The second gap of the optical superlattice 12 cos 4x + 8 cos 6x − 8 cos 8x

An atom on the infinite line has H = −d²/dx² + V with V = 12 cos 4x + 8 cos 6x − 8 cos 8x, of period π, in recoil units. Bound the gap between bands 2 and 3.

Bounds are rounded outwards (lower ones down, upper ones up). Percentages, and bounds on the gap for this V, come from the printed numbers.

V is even, so by Floquet theory gap n lies between the levels aₙ and bₙ that grow out of cos nx and sin nx. Here they are a₂ and b₂, of period π. Subdividing the period proves V ≥ v = −21.6, against −28 from the amplitudes alone.

a₂ is the second level among 1, cos 2x, cos 4x, …, where
V × 1 = 12 cos 4x + 8 cos 6x − 8 cos 8x
V cos 2x = 6 cos 2x + 4 cos 4x + 2 cos 6x + 4 cos 8x − 4 cos 10x
V cos 4x = 6 + 4 cos 2x − 4 cos 4x + 6 cos 8x + 4 cos 10x − 4 cos 12x
Twice the mean of f(H − E)g, for f and g up to cos 4x, is the matrix

  [−2E, 0, 12]
  [0, 10 − E, 4]
  [12, 4, 12 − E]

At E = 8.7 its pivots in Gaussian elimination (exact in sign) are −17.4, 1.30 and −0.732. As two are negative, min–max gives a₂ < 8.7. On the omitted waves H − E ≥ q² + v − E, where q ≥ 6 is the wave number. So the Schur complement is at least the matrix minus Σ uuᵀ/(q² + v − E), with u each wave's column of couplings. For the lower bound take E = 7.9:

omitted | u | denominator
cos 6x | (8, 2, 0) | 36 − 21.6 − 7.9 = 6.5
cos 8x | (−8, 4, 6) | 64 − 21.6 − 7.9 = 34.5
cos 10x | (0, −4, 4) | 100 − 21.6 − 7.9 = 70.5
cos 12x | (0, 0, −4) | 144 − 21.6 − 7.9 = 114.5

The entries that change are
(1, 1): −15.8 − 64/6.5 − 64/34.5 ≈ −27.5012
(1, 2): 0 − 16/6.5 + 32/34.5 ≈ −1.5340
(1, 3): 12 + 48/34.5 ≈ 13.3913
(2, 2): 2.1 − 4/6.5 − 16/34.5 − 16/70.5 ≈ 0.7939
(2, 3): 4 − 24/34.5 + 16/70.5 ≈ 3.5313
(3, 3): 4.1 − 36/34.5 − 16/70.5 − 16/114.5 ≈ 2.6898

The pivots become −27.5, 0.879 and 0.395. As only one is negative, a₂ ≥ 7.9.

b₂ is the lowest level among sin 2x, sin 4x, sin 6x, …, where
V sin 2x = −6 sin 2x − 4 sin 4x + 10 sin 6x + 4 sin 8x − 4 sin 10x
V sin 4x = −4 sin 2x + 4 sin 4x + 6 sin 8x + 4 sin 10x − 4 sin 12x
V sin 6x = 10 sin 2x + 6 sin 10x + 4 sin 12x − 4 sin 14x
Up to sin 6x the matrix is

  [−2 − E, −4, 10]
  [−4, 20 − E, 0]
  [10, 0, 36 − E]

At E = −5 its pivots are 3.00, 19.7 and −1.37. As one is negative, b₂ < −5. For the lower bound take E = −5.9:

omitted | u | denominator
sin 8x | (4, 6, 0) | 64 − 21.6 + 5.9 = 48.3
sin 10x | (−4, 4, 6) | 100 − 21.6 + 5.9 = 84.3
sin 12x | (0, −4, 4) | 144 − 21.6 + 5.9 = 128.3
sin 14x | (0, 0, −4) | 196 − 21.6 + 5.9 = 180.3

The entries that change are
(1, 1): 3.9 − 16/48.3 − 16/84.3 ≈ 3.3789
(1, 2): −4 − 24/48.3 + 16/84.3 ≈ −4.3071
(1, 3): 10 + 24/84.3 ≈ 10.2847
(2, 2): 25.9 − 36/48.3 − 16/84.3 − 16/128.3 ≈ 24.8402
(2, 3): 0 − 24/84.3 + 16/128.3 ≈ −0.1600
(3, 3): 41.9 − 36/84.3 − 16/128.3 − 16/180.3 ≈ 41.2595

The pivots become 3.38, 19.3 and 1.29. As none is negative, b₂ ≥ −5.9.

So 12.9 ≤ a₂ − b₂ ≤ 14.6. With other numbers of waves in each sector:

waves | b₂ | a₂ | uncertainty/gap | time
2 | [−7.8, −2.7] | [−6, 11] | 160% | 2 ms
3 | [−5.83, −5.07] | [7.93, 8.64] | 11% | 2 ms
4 | [−5.69, −5.40] | [7.93, 8.64] | 7.3% | 2 ms
5 | [−5.640, −5.602] | [8.06, 8.42] | 2.9% | 2 ms
6 | [−5.6356, −5.6294] | [8.1487, 8.1547] | 0.089% | 2 ms
7 | [−5.6351, −5.6337] | [8.1495, 8.1508] | 0.020% | 2 ms
8 | [−5.634965, −5.634873] | [8.1495, 8.1506] | 0.0086% | 2 ms
9 | [−5.634961, −5.634940] | [8.14964, 8.14985] | 0.0017% | 2 ms
10 | [−5.63495918, −5.63495857] | [8.14966166, 8.14966203] | 7.1×10⁻⁶% | 2 ms

The gap therefore lies in [13.78462023, 13.78462121].

Perturbatively, a₂ − b₂ is about twice the amplitude for scattering from wave number −2 to 2. Keeping only forward steps:
−2 → 2: 6
Twice that is about 12.0, which is 0.871 times the true value.

Changing one amplitude:

amplitude of cos 8x | a₂ − b₂
8 | [10.5, 10.6]
0 | [12.2, 12.3]
−4 | [13.0, 13.1]
−8 | [13.7, 13.8]
−16 | [14.7, 14.8]
−24 | [15.1, 15.2]